The first gap of the optical superlattice −cos 2x − 0.6 cos 4x − 1.5 cos 6x − 1.5 cos 8x

An atom on the infinite line has H = −d²/dx² + V with V = −cos 2x − 0.6 cos 4x − 1.5 cos 6x − 1.5 cos 8x, of period π, in recoil units. Bound the gap between bands 1 and 2.

Bounds are rounded outwards (lower ones down, upper ones up). Percentages, and bounds on the gap for this V, come from the printed numbers.

V is even, so by Floquet theory gap n lies between the levels aₙ and bₙ that grow out of cos nx and sin nx. Here they are a₁ and b₁, of antiperiod π. Adding the amplitudes gives V ≥ v = −4.6.

a₁ is the lowest level among cos x, cos 3x, cos 5x, …, where
V cos x = −0.5 cos x − 0.8 cos 3x − 1.05 cos 5x − 1.5 cos 7x − 0.75 cos 9x
V cos 3x = −0.8 cos x − 0.75 cos 3x − 1.25 cos 5x − 0.3 cos 7x − 0.75 cos 9x − 0.75 cos 11x
V cos 5x = −1.05 cos x − 1.25 cos 3x − 0.5 cos 7x − 0.3 cos 9x − 0.75 cos 11x − 0.75 cos 13x
Twice the mean of f(H − E)g, for f and g up to cos 5x, is the matrix

  [0.5 − E, −0.8, −1.05]
  [−0.8, 8.25 − E, −1.25]
  [−1.05, −1.25, 25 − E]

At E = 0.363 its pivots in Gaussian elimination (exact in sign) are 0.137, 3.22 and −0.355. As one is negative, min–max gives a₁ < 0.363. On the omitted waves H − E ≥ q² + v − E, where q ≥ 7 is the wave number. So the Schur complement is at least the matrix minus Σ uuᵀ/(q² + v − E), with u each wave's column of couplings. For the lower bound take E = 0.298:

omitted | u | denominator
cos 7x | (−1.5, −0.3, −0.5) | 49 − 4.6 − 0.298 = 44.102
cos 9x | (−0.75, −0.75, −0.3) | 81 − 4.6 − 0.298 = 76.102
cos 11x | (0, −0.75, −0.75) | 121 − 4.6 − 0.298 = 116.102
cos 13x | (0, 0, −0.75) | 169 − 4.6 − 0.298 = 164.102

The entries that change are
(1, 1): 0.202 − 2.25/44.102 − 0.5625/76.102 ≈ 0.14359
(1, 2): −0.8 − 0.45/44.102 − 0.5625/76.102 ≈ −0.81760
(1, 3): −1.05 − 0.75/44.102 − 0.225/76.102 ≈ −1.06996
(2, 2): 7.952 − 0.09/44.102 − 0.5625/76.102 − 0.5625/116.102 ≈ 7.93772
(2, 3): −1.25 − 0.15/44.102 − 0.225/76.102 − 0.5625/116.102 ≈ −1.26120
(3, 3): 24.702 − 0.25/44.102 − 0.09/76.102 − 0.5625/116.102 − 0.5625/164.102 ≈ 24.68688

The pivots become 0.144, 3.28 and 0.240. As none is negative, a₁ ≥ 0.298.

b₁ is the lowest level among sin x, sin 3x, sin 5x, …, where
V sin x = 0.5 sin x − 0.2 sin 3x + 0.45 sin 5x − 0.75 sin 9x
V sin 3x = −0.2 sin x + 0.75 sin 3x + 0.25 sin 5x − 0.3 sin 7x − 0.75 sin 9x − 0.75 sin 11x
V sin 5x = 0.45 sin x + 0.25 sin 3x − 0.5 sin 7x − 0.3 sin 9x − 0.75 sin 11x − 0.75 sin 13x
Up to sin 5x the matrix is

  [1.5 − E, −0.2, 0.45]
  [−0.2, 9.75 − E, 0.25]
  [0.45, 0.25, 25 − E]

At E = 1.487 its pivots are 0.0130, 5.19 and −1.99. As one is negative, b₁ < 1.487. For the lower bound take E = 1.478:

omitted | u | denominator
sin 7x | (0, −0.3, −0.5) | 49 − 4.6 − 1.478 = 42.922
sin 9x | (−0.75, −0.75, −0.3) | 81 − 4.6 − 1.478 = 74.922
sin 11x | (0, −0.75, −0.75) | 121 − 4.6 − 1.478 = 114.922
sin 13x | (0, 0, −0.75) | 169 − 4.6 − 1.478 = 162.922

The entries that change are
(1, 1): 0.022 − 0.5625/74.922 ≈ 0.01449
(1, 2): −0.2 − 0.5625/74.922 ≈ −0.20751
(1, 3): 0.45 − 0.225/74.922 ≈ 0.44700
(2, 2): 8.272 − 0.09/42.922 − 0.5625/74.922 − 0.5625/114.922 ≈ 8.25750
(2, 3): 0.25 − 0.15/42.922 − 0.225/74.922 − 0.5625/114.922 ≈ 0.23861
(3, 3): 23.522 − 0.25/42.922 − 0.09/74.922 − 0.5625/114.922 − 0.5625/162.922 ≈ 23.50663

The pivots become 0.0145, 5.29 and 1.38. As none is negative, b₁ ≥ 1.478.

So 1.115 ≤ b₁ − a₁ ≤ 1.189. With other numbers of waves in each sector:

waves | a₁ | b₁ | uncertainty/gap | time
1 | [0.23, 0.51] | [1.468, 1.501] | 27% | 2 ms
2 | [0.28, 0.42] | [1.476, 1.496] | 14% | 2 ms
3 | [0.298, 0.363] | [1.4785, 1.4864] | 6.2% | 2 ms
4 | [0.3032, 0.3132] | [1.4785, 1.4864] | 1.5% | 2 ms
5 | [0.30383, 0.30402] | [1.4789937, 1.4789958] | 0.016% | 3 ms
6 | [0.303836, 0.303867] | [1.4789937, 1.4789951] | 0.0028% | 3 ms
7 | [0.3038366, 0.3038418] | [1.47899379, 1.47899423] | 0.00048% | 2 ms

The gap therefore lies in [1.17515199, 1.17515763]. Against b₁ ≈ 1.478994, the upper bound from three waves, 1.486312, is 0.007318 too high and the lower one, 1.478544, is 0.000450 too low. Using the smallest denominator throughout would leave it 0.006250 too low. Aronszajn's projection of V − v on the same waves leaves it 0.000426 too low.

A band's Wannier function is centred on x = 0 if its two edges have the same parity, and on π/2 otherwise (Kohn, Zak). Certified with up to 24 waves, and rounded outwards:

band | bottom | top | centre
1 | a₀ ≥ −0.23 | a₁ ≤ 0.31 | 0
2 | b₁ ≥ 1.47 | a₂ ≤ 3.69 | π/2
3 | b₂ ≥ 4.27 | a₃ ≤ 8.25 | π/2

Changing one amplitude:

amplitude of cos 8x | a₁ − b₁
1.5 | [−1.07, −1.06]
0 | [−1.12, −1.11]
−0.75 | [−1.15, −1.14]
−1.5 | [−1.18, −1.17]
−3 | [−1.24, −1.23]
−4.5 | [−1.29, −1.28]